Choosing N-representability conditions beyond P, Q and G: 9 electrons in 8 orbitals of SiF at 1.68 Å

SiF, with its nuclei 1.68 Å apart along z. We keep 9 electrons in 8 localized ROHF/cc-pVDZ orbitals of the doublet, and freeze the other 14. Filled in the mean field: 1 = σ(Si–F), 2 = px(F), 3 = py(F), 4 = s(Si). Half filled: 5 = px(Si). Empty: 6 = py(Si), 7 = σ*(Si–F), 8 = outer πx(Si–F). Outer orbitals lie beyond the valence shells.

H = Σ h_pq E_pq + ½ Σ (pq|rs)(E_pq E_rs − δ_qr E_ps), where E_pq = a_p†a_q + b_p†b_q, and a and b annihilate up and down electrons. Our bounds are for this finite model, defined by these rounded integrals, with h_pq = h_qp, (pq|rs) = (qp|rs) = (rs|pq) and all others zero. Repulsion integrals under 10 were replaced by their mean field. All energies are in millihartree.
h11 = −5904, h22 = −5157, h33 = −5125, h44 = −2852, h55 = −2617, h66 = −2745, h77 = −3206, h88 = −3168, h14 = −149, h17 = 728, h25 = 379, h28 = 935, h36 = 473, h47 = −388, h58 = −457
(11|11) = 964, (11|22) = 772, (11|33) = 765, (11|44) = 293, (11|55) = 308, (11|66) = 332, (11|77) = 492, (11|88) = 627, (22|22) = 844, (22|33) = 754, (22|44) = 247, (22|55) = 276, (22|66) = 290, (22|77) = 416, (22|88) = 661, (33|33) = 826, (33|44) = 248, (33|55) = 269, (33|66) = 300, (33|77) = 414, (33|88) = 604, (44|44) = 429, (44|55) = 368, (44|66) = 371, (44|77) = 345, (44|88) = 272, (55|55) = 360, (55|66) = 325, (55|77) = 321, (55|88) = 288, (66|66) = 372, (66|77) = 333, (66|88) = 292, (77|77) = 385, (77|88) = 387, (88|88) = 564
(12|12) = 95, (13|13) = 94, (17|17) = 99, (18|18) = 31, (23|23) = 40, (25|25) = 24, (27|27) = 17, (28|28) = 158, (36|36) = 36, (37|37) = 18, (38|38) = 17, (45|45) = 80, (46|46) = 79, (47|47) = 53, (48|48) = 11, (56|56) = 20, (57|57) = 21, (58|58) = 28, (67|67) = 24, (78|78) = 35
(11|14) = 17, (11|17) = −189, (11|25) = −76, (11|28) = −188, (11|36) = −93, (11|47) = 80, (11|58) = 90, (22|17) = −164, (22|25) = −103, (22|28) = −220, (22|36) = −109, (22|47) = 64, (22|58) = 94, (33|17) = −160, (33|25) = −87, (33|28) = −191, (33|36) = −123, (33|47) = 64, (33|58) = 83, (44|17) = 33, (44|25) = 19, (44|36) = 22, (44|47) = −24, (44|58) = −24, (55|17) = 18, (55|25) = 14, (55|36) = 11, (66|17) = 14, (66|28) = −15, (66|36) = 14, (66|47) = 12, (77|14) = 10, (77|17) = −32, (77|25) = −13, (77|28) = −54, (77|36) = −16, (77|47) = 25, (77|58) = 25, (88|17) = −107, (88|25) = −65, (88|28) = −150, (88|36) = −72, (88|47) = 49, (88|58) = 68
(12|15) = −10, (12|18) = −24, (12|27) = −21, (12|45) = 14, (12|57) = 18, (12|78) = 45, (13|16) = −12, (13|37) = −20, (13|46) = 15, (13|67) = 22, (14|47) = 15, (17|25) = 37, (17|28) = 90, (17|36) = 46, (17|58) = −25, (18|27) = 22, (18|45) = 12, (23|38) = −12, (24|45) = 11, (25|28) = 48, (25|36) = 24, (25|58) = −15, (27|45) = 10, (28|36) = 51, (28|58) = −33, (34|46) = 13, (36|58) = −17, (37|46) = 11, (45|48) = −15, (45|57) = 12, (45|78) = 29, (46|67) = 17, (47|58) = 27, (57|78) = 14

How cheaply can we bound the energy E of the lowest doublet to within 5? The variational 2-RDM (two-electron reduced density matrix) lower bound, or bootstrap, is a semidefinite program. Its unknowns are the one- and two-body moments (expectation values), and it minimizes ⟨H⟩ under conditions that the true state meets. The moments that it finds, the minimizer, need not be those of any state. They can be taken real, and averaged over spin rotations and the changes of orbitals' signs that leave H unchanged. For an open shell, averaging over rotations makes the program smaller but the bound weaker. We start with the sum rules ⟨N⟩ = 9, ⟨E_pq N⟩ = 9⟨E_pq⟩ and ⟨S²⟩ = ¾, and with ⟨O†O⟩ ≥ 0 for every O that removes two electrons (the P condition), adds two (Q) or moves one (G). At each step we try further conditions, going on to larger ones, up to a limit, if none gains much. We shortlist them by their results, and from that list keep the cheapest that meets the target, or else the cheapest that gains at least half as much as the best.

For orbital 1, say, α1 = a1†a1, β1 = b1†b1, α1′ = 1 − α1, n1 = E11, m1 = 2 − n1, q1 = n1 − 1, S1 is its spin, and z1, s1 and d1 project on zero, single and double occupation. A configuration lists the number of electrons in each orbital. The upper bound comes from a truncated configuration-interaction (CI) trial state, here CISD (up to two electrons moved from 22221000), at −23484.99. Its main configurations, with their weights rounded down, are 22221000 96.1%, 22201200 1.4%, 22121100 0.34%, 11221011 0.27%, 20221002 0.25%, 12121110 0.21%. We build several such states with the help of full CI, which is affordable here, and pick one with a small error. Full CI also guides the search, by showing how much is left to gain. Numbers are computed in floating point unless they are called proved. Proved bounds are rounded outwards. Unproved energies and gains can be off by 1 in their last digit, as we round them so that they add up. Working uses the printed numbers, an expectation value given without working uses the unrounded moments, and a 0 may be a small number rounded.

Step 1. P, Q and G give −23503.22, which leaves a gap of 18.23. We show a few of the moments, rounded, in units of 10⁻³. We mostly pick ones that differ a lot from the trial state's, or that a test below depends on.
moment | meaning | trial state | minimizer
n6 | electrons in py(Si) | 41 | 218
q5 | excess electrons in px(Si) | 2 | −140
s5 | px(Si) singly occupied | 996 | 840
z4 | s(Si) empty | 17 | 31
S4·S5 | spin correlation of s(Si) and px(Si) | −1 | 9
E82² | a pair from px(F) to outer πx(Si–F) | −100 | −146
E74E85 | electrons from s(Si) to σ*(Si–F) and from px(Si) to outer πx(Si–F) | −27 | −121
Against the trial state, the minimizer changes the terms of H that move no electrons by +24.0. Among the others, it saves most on moving a pair from px(F) to outer πx(Si–F) (−7.2), then two electrons from s(Si) and px(Si) to σ*(Si–F) and outer πx(Si–F) (−5.1), then a pair from s(Si) to px(Si) (−4.2).

Erdahl's T1 condition is ⟨O†O + OO†⟩ ≥ 0 for any sum O of products of three annihilators. The three-body terms cancel. T2 is like T1, but for products of a creator followed by two annihilators. The negative eigenvalues of the whole T1 matrix, over spin orbitals, add up to −378 in those units, with most weight on products of the orbitals 456 (12%), 258 (10%), 147 (6%) and 467 (6%). Those of T2 add up to −1302, led by 4†47 (3%), 4†45 (3%), 6†47 (3%) and 7†47 (2%).

To find the numbered tests, we scan thousands of simple inequalities at the minimizer, and pick a few that it breaks, favouring short ones with a large estimated gain.

(1) W = S4·S7 − S4·S5 vanishes unless s(Si) has an unpaired electron. If only orbital 7 has one too, W ≥ −¾, and if only 5 has, W ≥ −¼. If both have, W is 0 in the quartet and ±½√3 in the doublets. So, rounding down, W ≥ −⅞ s4.
⟨⅞ s4 + S4·S7 − S4·S5⟩ = ⅞(2) + (−1) − 9 = −8.25, which is impossible. The trial state gives 2.5. Mixing in 8.25/10.75 ≈ 77% of the trial state would repair it, so alone it can close at most that much of the gap.

(2) The spin of px(Si) can couple to s(Si) only while that holds one electron, and S4·S5 is −¾ in a singlet and ¼ in a triplet. So S4·S5 ≤ ¼ s4.
⟨¼ s4 − S4·S5⟩ = ¼(2) − 9 = −8.5, which is impossible. The trial state gives 1.3.

(3) An odd number of electrons in px(Si) leaves a net spin. With Y = q5 and T = 2 S4 − S5 − 2 S8, Y + 2Tz is odd, so its square is at least 1, and averaging over rotations gives 3Y² + 4T² ≥ 3.
⟨Y²⟩ = ⟨1 − s5⟩ = 1000 − 840 = 160
⟨T²⟩ = ⟨3 s4 + ¾ s5 + 3 s8 − 4 S4·S5 − 8 S4·S8 + 4 S5·S8⟩ = 3(2) + ¾(840) + 3(3) − 4(9) − 8(1) + 4(−9) = 565
⟨3Y² + 4T² − 3⟩ = 3(160) + 4(565) − 3000 = −260, which is impossible. The trial state gives 118. So alone it can close at most 260/378 ≈ 69% of the gap.

Braces limit O to some orbitals. Three sets in braces give the orbitals for each of O's three factors. We can ask that a few orbitals have a positive reduced density matrix, with only the electron numbers and spins that the other orbitals can complete. Its higher moments are new unknowns, shared with any other condition on those orbitals.
A condition's cost is its number of Lagrange multipliers: one for an equation or inequality, and r(r + 1)/2 for each spin block with r rows, which makes 6304 for P, Q and G. Its least eigenvalue is that of its matrix at the current minimizer, in the moments' units, with a row for each distinct product of operators. Its gain is the rise in the bound when we add it and solve again. A density matrix has a row for each allowed state. Higher moments are chosen to make the least eigenvalue as large as possible, even where kept conditions share them.
To search for good orbitals for a type of condition, we estimate the gains of many choices, solve with up to three of the most promising, and list the best. Other candidates may just take the orbitals of a numbered test. In all we solve with 13 conditions, and list 9.
condition | cost | least eigenvalue | gain
(3) alone | 1 | – | 0.67
(1) alone | 1 | – | 0.45
(2) alone | 1 | – | 0.47
density matrix of {4,5} | 15 | −4.3 | 0.47
density matrix of {4,5,7} | 105 | −1.5 | 1.24
(3) for every choice of orbitals | 336 | – | 0.70
T2 on {4,5,7} | 423 | −16 | 1.13
T2 on {4,8}†{2,5,7}{4,7,8} | 731 | −15 | 1.95
T1 on {4,5,6,7,8} | 875 | −14 | 2.47
We keep the density matrix of {4,5,7}, and the gap falls to 16.99.

Step 2.
moment | meaning | trial state | minimizer
d8 | outer πx(Si–F) doubly occupied | 3 | 7
n6 | electrons in py(Si) | 41 | 246
s5 | px(Si) singly occupied | 996 | 809
S2·S5 | spin correlation of px(F) and px(Si) | 0 | −12
E82² | a pair from px(F) to outer πx(Si–F) | −100 | −144

The negative eigenvalues of T1 add up to −360, led by 258 (10%), 456 (9%), 147 (6%) and 467 (6%). Those of T2 add up to −1215, led by 4†47 (3%), 6†28 (3%), 6†47 (3%) and 7†47 (3%).

(4) The spin of outer πx(Si–F) can't pair fully with px(F) and px(Si) at once. They have spin j ≤ 1, and its product with a spin ½ is at least −(j + 1)/2. So S8·(S2 + S5) ≥ −s8.
⟨s8 + S2·S8 + S5·S8⟩ = 3 + (−3) + (−8) = −8, which is impossible. The trial state gives 3.

(5) An odd number of electrons in px(Si) leaves a net spin. With Y = q5 and T = 2 S2 + S5 + 2 S8, Y + 2Tz is odd, so 3Y² + 4T² ≥ 3.
⟨Y²⟩ = ⟨1 − s5⟩ = 1000 − 809 = 191
⟨T²⟩ = ⟨3 s2 + ¾ s5 + 3 s8 + 4 S2·S5 + 8 S2·S8 + 4 S5·S8⟩ = 3(13) + ¾(809) + 3(3) + 4(−12) + 8(−3) + 4(−8) ≈ 551
⟨3Y² + 4T² − 3⟩ = 3(191) + 4(551) − 3000 = −223, which is impossible. The trial state gives 63.

We solve with 10 conditions, and list 7.
condition | cost | least eigenvalue | gain
T2 on {5,8} | 39 | −4.7 | 0.30
density matrix of {2,5,8} | 105 | −0.41 | 1.71
(5) for every choice of orbitals | 168 | – | 0.58
(4) for every choice of orbitals | 168 | – | 0.40
density matrices of {2,5,8} and {4,6,7} | 210 | −0.83 | 2.87
T1 on {3,4,5,6,7} | 875 | −9.9 | 1.93
T1 on {4,5,6,7,8} | 875 | −10 | 1.95
We keep the density matrix of {2,5,8}, and the gap falls to 15.28.

Step 3.
moment | meaning | trial state | minimizer
q5 | excess electrons in px(Si) | 2 | −150
s5 | px(Si) singly occupied | 996 | 833
q5n6 | excess electrons in px(Si) times electrons in py(Si) | 0 | −154
S5·S6 | spin correlation of px(Si) and py(Si) | 0 | 14
E82² | a pair from px(F) to outer πx(Si–F) | −100 | −138

The negative eigenvalues of T1 add up to −268, led by 456 (10%), 467 (8%), 466 (7%) and 147 (6%). Those of T2 add up to −1004, led by 4†47 (4%), 6†47 (3%), 7†47 (3%) and 4†46 (2%).

(6) This tests the spins and occupations of s(Si), px(Si) and py(Si) with the T1 operators u = a4a5b6 and v = a4b5a6, writing (u,v) for ⟨u†v + vu†⟩.
(u,u) = ⟨α4α5β6 + α4′α5′β6′⟩ = ⟨¼ m4 + ¼ n6 − ¼ m4q5 − ¼ m4n6 + ¼ q5n6 + ⅓ S4·S5 − ⅓ S4·S6 − ⅓ S5·S6⟩ = ¼(55) + ¼(218) − ¼(5) − ¼(96) + ¼(−154) + ⅓(−1) − ⅓(1) − ⅓(14) ≈ −0.8, which is already impossible
(v,v) = ⟨α4β5α6 + α4′β5′α6′⟩ = ⟨¼ m4 + ¼ n6 − ¼ m4q5 − ¼ m4n6 + ¼ q5n6 − ⅓ S4·S5 + ⅓ S4·S6 − ⅓ S5·S6⟩ = ¼(55) + ¼(218) − ¼(5) − ¼(96) + ¼(−154) − ⅓(−1) + ⅓(1) − ⅓(14) = 0.5
(u,v) = ⟨−a5†b6†b5a6⟩ = ⟨⅔ S5·S6⟩ = ⅔(14) ≈ 9.3
For O = u − v, (O,O) = −0.8 + 0.5 − 2(9.3) = −18.9, which is impossible. The trial state gives 8.2. So alone it can close at most 18.9/27.1 ≈ 70% of the gap.

Doublet or quartet limits O to that spin.
We solve with 15 conditions, and list 9.
condition | cost | least eigenvalue | gain
(6) alone | 1 | – | 0.22
T1 on {4}{5}{6} | 4 | −9.7 | 0.23
density matrix of {4,6,7} | 105 | −0.76 | 1.16
T1 on {4}{3,6}{2,3,4,5,6,7} | 199 | −12 | 0.91
T2 on {4,6,7} | 423 | −8.2 | 0.55
T2 on {1,3,4,6,7}†{4,7}{6,7} | 750 | −8.6 | 0.82
T1 on {1,4,5,6,7} | 875 | −9.8 | 1.70
density matrix of {4,5,6,7} | 944 | −0.23 | 3.13
quartet T2 on {2,4,6,8}†{1,4,5,7,8}{2,4,5,7,8} | 1830 | −3.2 | 1.59
We keep T1 on {1,4,5,6,7}, and the gap falls to 13.58.

Step 4. The unit is now 10⁻⁴.
moment | meaning | trial state | minimizer
q5 | excess electrons in px(Si) | 21 | −1693
s5 | px(Si) singly occupied | 9958 | 8021
m1n8 | holes in σ(Si–F) times electrons in outer πx(Si–F) | 33 | 92
m2n8 | holes in px(F) times electrons in outer πx(Si–F) | 168 | 258
E82² | a pair from px(F) to outer πx(Si–F) | −1000 | −1339
Against the trial state, the minimizer changes the terms of H that move no electrons by +21.4. Among the others, it saves most on moving a pair from px(F) to outer πx(Si–F) (−5.4), then a pair from s(Si) to px(Si) (−4.7), then two electrons from s(Si) and px(Si) to σ*(Si–F) and outer πx(Si–F) (−3.3).

The negative eigenvalues of T1 add up to −1599, led by 456 (12%), 128 (6%), 258 (6%) and 178 (5%). Those of T2 add up to −6603, led by 4†47 (4%), 4†46 (2%), 7†47 (2%) and 4†45 (2%).

(7) An odd number of electrons in σ(Si–F), px(F) and outer πx(Si–F) leaves a net spin. With Y = m1 + m2 − n8 − 1 and T = S1 + S2 + S8, Y + 2Tz is odd, so 3Y² + 4T² ≥ 3.
⟨Y²⟩ = ⟨1 − m1 − m2 + 3 n8 + 2 z1 + 2 z2 + 2 d8 + 2 m1m2 − 2 m1n8 − 2 m2n8⟩ = 10000 − 141 − 265 + 3(161) + 2(24) + 2(64) + 2(53) + 2(56) − 2(92) − 2(258) = 9771
⟨T²⟩ = ⟨¾ s1 + ¾ s2 + ¾ s8 + 2 S1·S2 + 2 S1·S8 + 2 S2·S8⟩ = ¾(93) + ¾(137) + ¾(55) + 2(−18) + 2(−1) + 2(−29) ≈ 118
⟨3Y² + 4T² − 3⟩ = 3(9771) + 4(118) − 30000 = −215, which is impossible. The trial state gives 194.

T2′ extends T2 by letting each of its two squares add its own single annihilators, on any of the same orbitals, to O.
We solve with 15 conditions, and list 10.
condition | cost | least eigenvalue | gain
density matrix of {1,2,8} | 105 | −0.57 | 0.10
T1 on {1,2,5,8} | 220 | −13 | 0.20
density matrices of {1,4,8}, {4,5,8} and {4,6,7} | 315 | −3.7 | 0.34
T2 on {4,6,7} | 423 | −38 | 0.18
density matrix of {4,5,6,7} | 944 | −1.1 | 1.43
density matrices of {3,4,6,7} and {4,5,6,7} | 1888 | −1.7 | 1.98
T1 on {1,2,4,5,7,8} | 2695 | −40 | 1.78
T2 on {4,5,7,8}†{2,4,5,7}{2,4,5,7,8} | 5476 | −54 | 0.70
T1 on {1,2,3,4,5,7,8} | 6958 | −40 | 2.29
T2′ on {1,2,4,5,7,8}†{2,4,7,8}{4,5,7,8} | 13155 | −74 | 2.98
We keep the density matrices of {3,4,6,7} and {4,5,6,7}, and the gap falls to 11.60.

Step 5.
moment | meaning | trial state | minimizer
n6 | electrons in py(Si) | 413 | 893
s5 | px(Si) singly occupied | 9958 | 9663
m1n8 | holes in σ(Si–F) times electrons in outer πx(Si–F) | 33 | 82
m2n8 | holes in px(F) times electrons in outer πx(Si–F) | 168 | 257
E82² | a pair from px(F) to outer πx(Si–F) | −1000 | −1357

The negative eigenvalues of T1 add up to −1111, led by 456 (7%), 258 (7%), 128 (6%) and 147 (6%). Those of T2 add up to −4843, led by 6†28 (3%), 8†48 (2%), 5†28 (2%) and 7†28 (2%).

(8) This tests the amplitude for moving an electron from px(F) to px(Si) with the T1 operators u = a1a2a8 and v = a1a5a8.
(u,u) = ⟨α1α2α8 + α1′α2′α8′⟩ = ⟨½ n8 + ¼ m1m2 − ¼ m1n8 − ¼ m2n8 + ⅓ S1·S2 + ⅓ S1·S8 + ⅓ S2·S8⟩ = ½(163) + ¼(51) − ¼(82) − ¼(257) + ⅓(−17) + ⅓(3) + ⅓(−29) ≈ −4.8, which is already impossible
(v,v) = ⟨α1α5α8 + α1′α5′α8′⟩ = ⟨¼ m1 + ¼ n8 − ¼ m1q5 − ¼ m1n8 + ¼ q5n8 + ⅓ S1·S5 + ⅓ S1·S8 + ⅓ S5·S8⟩ = ¼(137) + ¼(163) − ¼(7) − ¼(82) + ¼(−14) + ⅓(−18) + ⅓(3) + ⅓(−8) ≈ 42
(u,v) = ⟨−a5†a2α1′ + a5†a2α8⟩ = ⟨−⅙ E52m1 + ⅙ E52n8 − ⅙ E51E12 − ⅙ E82E58⟩ = −⅙(−12) + ⅙(36) − ⅙(−13) − ⅙(−34) ≈ 15.8
For O = 3u − v, (O,O) = 9(−4.8) + 42 − 6(15.8) = −96, which is impossible. The trial state gives 59.

Three-positivity is ⟨O†O⟩ ≥ 0 for every O with terms of degree one and three, with the three-body moments as new unknowns.
We solve with 10 conditions, and list 7.
condition | cost | least eigenvalue | gain
(8) with any coefficients | 3 | −9.4 | 0.11
density matrices of {1,4,8}, {2,4,8}, {2,7,8} and {4,5,8} | 420 | −1.2 | 0.16
density matrix of {4,5,7,8} | 944 | −1.2 | 1.13
three-positivity on {4,5,8} | 1094 | −8.1 | 0.02
T1 on {1,2,4,5,7,8} | 2695 | −39 | 1.66
quartet T2 on {1,2,4,5,7,8}†{1,3,4,5,6,7,8}{2,3,4,5,6,7,8} | 14196 | −38 | 2.43
all of T1 | 15792 | −54 | 2.91
We keep T1 on {1,2,4,5,7,8}, and the gap falls to 9.94.

Step 6.
moment | meaning | trial state | minimizer
n6 | electrons in py(Si) | 413 | 831
s5 | px(Si) singly occupied | 9958 | 9682
m2n8 | holes in px(F) times electrons in outer πx(Si–F) | 168 | 230
m3n8 | holes in py(F) times electrons in outer πx(Si–F) | 24 | 98
E82² | a pair from px(F) to outer πx(Si–F) | −1000 | −1256

The negative eigenvalues of T1 add up to −447, led by 238 (17%), 456 (7%), 466 (6%) and 447 (6%). Those of T2 add up to −2882, led by 6†38 (3%), 6†28 (3%), 8†78 (3%) and 8†48 (3%).

(9) This tests the amplitude for moving an electron from px(F) to px(Si) with the T1 operators u = a2b3a8 and v = b3a5a8.
(u,u) = ⟨α2β3α8 + α2′β3′α8′⟩ = ⟨½ n8 + ¼ m2m3 − ¼ m2n8 − ¼ m3n8 − ⅓ S2·S3 + ⅓ S2·S8 − ⅓ S3·S8⟩ = ½(159) + ¼(57) − ¼(230) − ¼(98) − ⅓(4) + ⅓(−32) − ⅓(13) ≈ −4.6, which is already impossible
(v,v) = ⟨β3α5α8 + β3′α5′α8′⟩ = ⟨¼ m3 + ¼ n8 − ¼ m3q5 − ¼ m3n8 + ¼ q5n8 − ⅓ S3·S5 − ⅓ S3·S8 + ⅓ S5·S8⟩ = ¼(180) + ¼(159) − ¼(−11) − ¼(98) + ¼(−9) − ⅓(−4) − ⅓(13) + ⅓(−11) ≈ 54
(u,v) = ⟨a5†a2β3′ − a5†a2α8⟩ = ⟨⅓ E52m3 − ⅙ E52n8 − ⅙ E53E32 + ⅙ E82E58⟩ = ⅓(−63) − ⅙(27) − ⅙(−38) + ⅙(−35) = −25
For O = 3u + v, (O,O) = 9(−4.6) + 54 + 6(−25) ≈ −137, which is impossible. The trial state gives 60.

We solve with 11 conditions, and list 9.
condition | cost | least eigenvalue | gain
(9) with any coefficients | 3 | −14 | 0.11
T1 on {2,3,5,8} | 220 | −20 | 0.22
density matrices of {1,2,3}, {1,2,4}, {1,2,5} and {1,4,8} | 420 | −0.45 | 0.01
density matrix of {2,3,6,8} | 944 | −0.55 | 0.47
T1 on {1,2,3,5,6,7,8} | 6958 | −24 | 0.41
T2 on {2,4,5,7,8} | 9150 | −25 | 0.53
all of T1 | 15792 | −38 | 1.25
T2′ on {2,3,4,5,6,7,8}†{3,4,6,7,8}{2,3,4,5,6,7,8} | 64155 | −72 | 2.61
T2 on {1,2,4,5,6,7,8} | 69874 | −36 | 2.69
We keep T2′ on {2,3,4,5,6,7,8}†{3,4,6,7,8}{2,3,4,5,6,7,8}, and the gap falls to 7.33.

Step 7.
moment | meaning | trial state | minimizer
n6 | electrons in py(Si) | 413 | 1267
q5 | excess electrons in px(Si) | 21 | −657
s5 | px(Si) singly occupied | 9958 | 9237
E71 | an electron from σ(Si–F) to σ*(Si–F) | 133 | 80
E82² | a pair from px(F) to outer πx(Si–F) | −1000 | −1144
Against the trial state, the minimizer changes the terms of H that move no electrons by +15.9. Among the others, it saves most on moving an electron from σ(Si–F) to σ*(Si–F) (−2.4), then a pair from px(F) to outer πx(Si–F) (−2.3), then a pair from s(Si) to px(Si) (−1.8).

The negative eigenvalues of T1 add up to −125, led by 147 (11%), 366 (9%), 166 (7%) and 456 (6%). Those of T2 add up to −745, led by 3†14 (3%), 1†14 (3%), 7†28 (2%) and 7†47 (2%).

condition | cost | least eigenvalue | gain
density matrices of {1,2,3}, {1,2,4}, {1,2,5} and {1,4,7} | 420 | −0.05 | 0.06
all of T1 | 15792 | −21 | 0.26
T2 on {1,2,4,5,6,7,8} | 69874 | −13 | 0.75
We keep T2 on {1,2,4,5,6,7,8}, and the gap falls to 6.58.

In one more step we solve with 5 conditions, but the one that we would keep narrows the gap by only 2%. We stop without it.

These seven additions cost 139697, and fall short of the target. Leaving out each addition in turn would lose 0.00, 0.00, 0.00, 0.29, 0.07, 0.67 and 0.75. For comparison, P, Q and G would leave 9.89 with all of T1 at a cost of 15792, or 3.38 with all of T2′ at a cost of 164856.

For the member of the multiplet with Sz = S, which S₊ annihilates, instead of the average over rotations, P, Q and G alone would cost 18200 and leave an energy gap of 11.98.

For the conditions that we kept, the Lagrange multipliers write H as a constant plus terms with nonnegative expectation values (a sum-of-squares certificate, too long to print). Rounding them and the trial state, checking in exact arithmetic and rounding the result outwards proves −23491.57 ≤ E ≤ −23484.98.
Evaluating the certificate in the trial state shows where the remaining gap is, rounded so as to add up: 0.12 in P, 0.90 in Q, 2.65 in G, 0.34 in the density matrices of {3,4,6,7} and {4,5,6,7}, 0.21 in T1 on {1,2,4,5,7,8}, 1.17 in T2′ on {2,3,4,5,6,7,8}†{3,4,6,7,8}{2,3,4,5,6,7,8} and 1.19 in T2 on {1,2,4,5,6,7,8}. The other conditions have under 0.01 each. Full CI gives −23487.65, so 2.66 of the gap is the trial state's own error.